Vibrational levels v = 0 to 6 of ²⁷Al⁸¹Br

The ¹Σ⁺ state of ²⁷Al⁸¹Br, not rotating, is modelled in cm⁻¹ on the whole line by

H = −1.408 d²/dx² + V, V = 25120y² − 600y³ + 2400y⁴ + 1700y⁵ + 1300y⁶, y = 1 − e⁻ˣ < 1.

Here x = 1.3(r − 2.321) for a bond length r in Å, and the reduced mass 20.234 u gives the kinetic coefficient K = 1.408. V was fitted to CCSD(T)/def2-TZVPP energies from 2.09 to 2.71 Å (rms error 0.2 cm⁻¹ about its unrounded minimum) and made to keep a single well outside that range; the rounded numbers define H.

Enclose the eigenvalues E₀ < … < E₆. Could a single Morse curve have these 7 levels? All claims are about this model, not about experiment.

Bounds, including derived ones and any figure marked "at least", are rounded outwards (lower ones down, upper ones up). Unless stated otherwise, widths and differences come from the printed numbers.

A lower bound on E₆ from a trial function needs one on E₇ first. The Morse curve M = 25400(y − 0.0006)² − 10 lies under V, since V − M ≈ 9.991 + 30.48y − 280y² − 600y³ + 2400y⁴ + 1700y⁵ + 1300y⁶ is never negative for y ≤ 1 (Sturm's theorem). Its levels, 377.9963(v + ½) − 1.408(v + ½)² − 10, are lower bounds by the min–max principle: E₀ ≥ 178.6, E₁ ≥ 553.8, E₂ ≥ 926.1, E₃ ≥ 1295.7, E₄ ≥ 1662.4, E₅ ≥ 2026.3, E₆ ≥ 2387.4 and E₇ ≥ 2745.7.

As trial functions take φ_v = exp(−(133.53 − v)x − 134.1e⁻ˣ) L_v^(267.06 − 2v)(268.2e⁻ˣ), with L a Laguerre polynomial. They are the eigenfunctions of a Morse curve close to 25320(y − 0.000522)², and their mean energies ε and variances σ² are rational. Kato's inequalities, ε − σ²/(β − ε) ≤ E_v ≤ ε + σ²/(ε − α) for E_(v−1) ≤ α < ε < β ≤ E_(v+1), pass each level's best bound so far to its neighbour. Going down, the first step is 2392.49380 − 15.754/(2745.7 − 2392.49380) for E₆. Going up from E₀ ≤ 187.8111, the first step is 561.43323 + 4.0063/373.62213 for E₁.

v | ε | σ² | lower | upper
0 | 187.81105 | 2.119 | 187.8053 | 187.8111
1 | 561.43323 | 4.0063 | 561.4224 | 561.4440
2 | 932.56502 | 4.5145 | 932.5527 | 932.5772
3 | 1301.22200 | 4.6481 | 1301.2093 | 1301.2347
4 | 1667.41935 | 5.5290 | 1667.4041 | 1667.4345
5 | 2031.17183 | 8.5901 | 2031.1480 | 2031.1955
6 | 2392.49380 | 15.754 | 2392.4491 | 2392.5375

Lehmann's method uses all functions at once: if (H − λ)(H − 2745.7) is negative on a j-dimensional space, at least j levels lie between λ and 2745.7, and as at most 7 lie below that, E_(7−j) > λ. Take exp(−(127.53 + k)x − 134.1e⁻ˣ) for k = 0, …, N − 1, which span φ₀ to φ₆ at N = 7. With Ritz values from above, the widths for some of the levels, in parts per million of the fundamental (373.6 cm⁻¹), are as follows. The first row is the table above, and the others are taken before rounding. Only the first row's time includes optimizing the exponents.

functions | E₀ | E₁ | E₃ | E₄ | E₅ | E₆ | time
one each | 16 | 58 | 68 | 81 | 130 | 240 | 800 ms
N = 7 | <0.001 | 0.0078 | 3.5 | 9.6 | 26 | 110 | 8 ms
N = 11 | <0.001 | <0.001 | <0.001 | <0.001 | <0.001 | 4.2 | 20 ms
N = 15 | <0.001 | <0.001 | <0.001 | <0.001 | <0.001 | <0.001 | 10 ms

For v = 2 and 3, ε is provably below E_v (by up to 0.00053), so the mean alone would have been a false upper bound. The best of these enclosures for ²⁷Al⁸¹Br, rounded outwards, are:

v | E_v | E_v − 2E_(v−1) + E_(v−2)
0 | [187.80654, 187.80655] | –
1 | [561.43175, 561.43176] | –
2 | [932.56523, 932.56524] | [−2.49175, −2.49171]
3 | [1301.22253, 1301.22254] | [−2.47620, −2.47616]
4 | [1667.41849, 1667.41850] | [−2.46136, −2.46132]
5 | [2031.16730, 2031.16731] | [−2.44717, −2.44713]
6 | [2392.48244, 2392.48245] | [−2.43369, −2.43365]

A Morse spectrum has equal second differences, so these levels are not one. Extrapolating it from the lowest three gives 15E₂ − 24E₁ + 10E₀ for v = 6. That lies in [2392.18161, 2392.18210], and is too low by at least 0.30 cm⁻¹.

Gaps and ratios use the printed bounds unless stated. Intermediate decimals and uncertified values are each rounded from full precision.